Driven two-photon Jaynes–Cummings model with a Stark term: lowest level of a sector

A doublet (σz = ±1, σ₊ = σ₋† = |↑⟩⟨↓|) couples to an untruncated oscillator a. In units of a's quantum,
H = a†a + 2.5σz + 0.1σz a†a + 0.25(a²σ₊ + a†²σ₋) + 0.25(σ₊ + σ₋).
Enclose the lowest energy E among the states that H connects to |0,↓⟩ (no quanta).

Bounds and percentage ranges are rounded outwards (lower ends down, upper ends up). Gaps, misses and percentage errors come from the printed numbers.

a²σ₊ annihilates |0,↓⟩, and σ₊ and a†²σ₋ alternately generate |0,↓⟩, |0,↑⟩, |2,↓⟩, |2,↑⟩, |4,↓⟩, …. In this chain d(n) = ⟨n|H|n⟩ and β(n) = ⟨n−1|H|n⟩², counting sites from 0.
|2j,↓⟩: d(2j) = 2j − 2.5 − 0.1(2j) = 1.8j − 2.5, β(2j) = 0.0625(2j)(2j−1).
|2j,↑⟩: d(2j+1) = 2j + 2.5 + 0.1(2j) = 2.2j + 2.5, β(2j+1) = 0.0625.
Thus d = −2.5, 2.5, −0.7, 4.7, 1.1, 6.9, 2.9, 9.1, … and β = 0, 0.0625, 0.125, 0.0625, 0.75, 0.0625, 1.875, 0.0625, ….

For any weight q > 0, a link can lower the energy by at most qψ(n)² + (β/q)ψ(n−1)², by a completed square. So H ≥ diag R, with R(n) = d(n) − q(n) − β(n+1)/q(n+1) and q(0) = 0. The weights q(2j) = 0.1(2j) and q(2j+1) = 2.5 give
R(2j) = 1.8j − 2.5 − 0.1(2j) − 0.025 = 1.6j − 2.525,
R(2j+1) = 2.2j + 2.5 − 2.5 − 0.625(2j+1) = 0.95j − 0.625.
So R = −2.525, −0.625, −0.925, 0.325, 0.675, … and E ≥ R(0) = −2.525.

Now keep sites 0 to 3 exact. For the tail, q(2j) = 0.625(2j) and q(2j+1) = 2.5 give
R(2j) = 1.8j − 2.5 − 0.625(2j) − 0.025 = 0.55j − 2.525,
R(2j+1) = 2.2j + 2.5 − 2.5 − 0.1(2j+1) = 2j − 0.1.
Beyond site 3, R(n) ≥ R(4) = −1.425 ≥ x = −2.5128, so there the pivots of H − x, eliminated inwards by p(n) = d(n) − x − β(n+1)/p(n+1), are at least q(n). From q(4) = 2.5, rounding down:
p(3): 7.2128 − 0.75/2.5 → 6.9128
p(2): 1.8128 − 0.0625/6.9128 → 1.8037
p(1): 5.0128 − 0.125/1.8037 → 4.9434
p(0): 0.0128 − 0.0625/4.9434 → 0.0001
All are positive, so E ≥ −2.5128. The state ψ = (100, −5, 1) has Σψ² = 10026 and Σdψ² = −25000 + 62.5 − 0.7 = −24938.2, and the links subtract 2(500√0.0625 + 5√0.125) ≥ 253.5, so ⟨H⟩ ≤ (−24938.2 − 253.5)/10026 ≤ −2.5126.

The coupling lowers the level by S = d(0) − E ≈ 0.0126. Each row is a separate certificate, whose pivots keep more digits than the worked ones.
last site kept | lower (pivots) | upper (chain cut there) | gap/S | time
1 | −2.51273 | −2.51246 | 0.021 | 3 ms
2 | −2.5126449 | −2.5126423 | 2.1e-4 | 3 ms
3 | −2.512643280 | −2.512643243 | 2.9e-6 | 3 ms

The bound −2.525 misses by 98% of S, of which 40% is ⟨R⟩ − R(0) and 60% the dropped squares. Uncertified, ⟨a†a⟩ ≈ 1.96e-4 and ⟨σz⟩ ≈ −0.995.

Second-order perturbation theory about site 0 gives −2.5 − 0.0625/5 ≈ −2.5125000000, which is too high by 1.1% of S. Fourth order adds (0.0625/5²)(0.0625/5 − 0.125/1.8) ≈ −0.0001423611, and the sum, −2.5126423611, is too high by 0.0069% to 0.0073% of S.

With the couplings scaled by λ, new round weights, and the miss and S taken from each row's upper bound:
λ | bound from the least R | E | its miss/S
0.25 | −2.503125 | [−2.500782, −2.500781] | 300%
0.5 | −2.50625 | [−2.50314, −2.50313] | 100%
1.5 | −2.5563 | [−2.5289, −2.5288] | 95%
2 | −2.5625 | [−2.5524, −2.5523] | 20%
3 | −2.6875 | [−2.6248, −2.6247] | 50%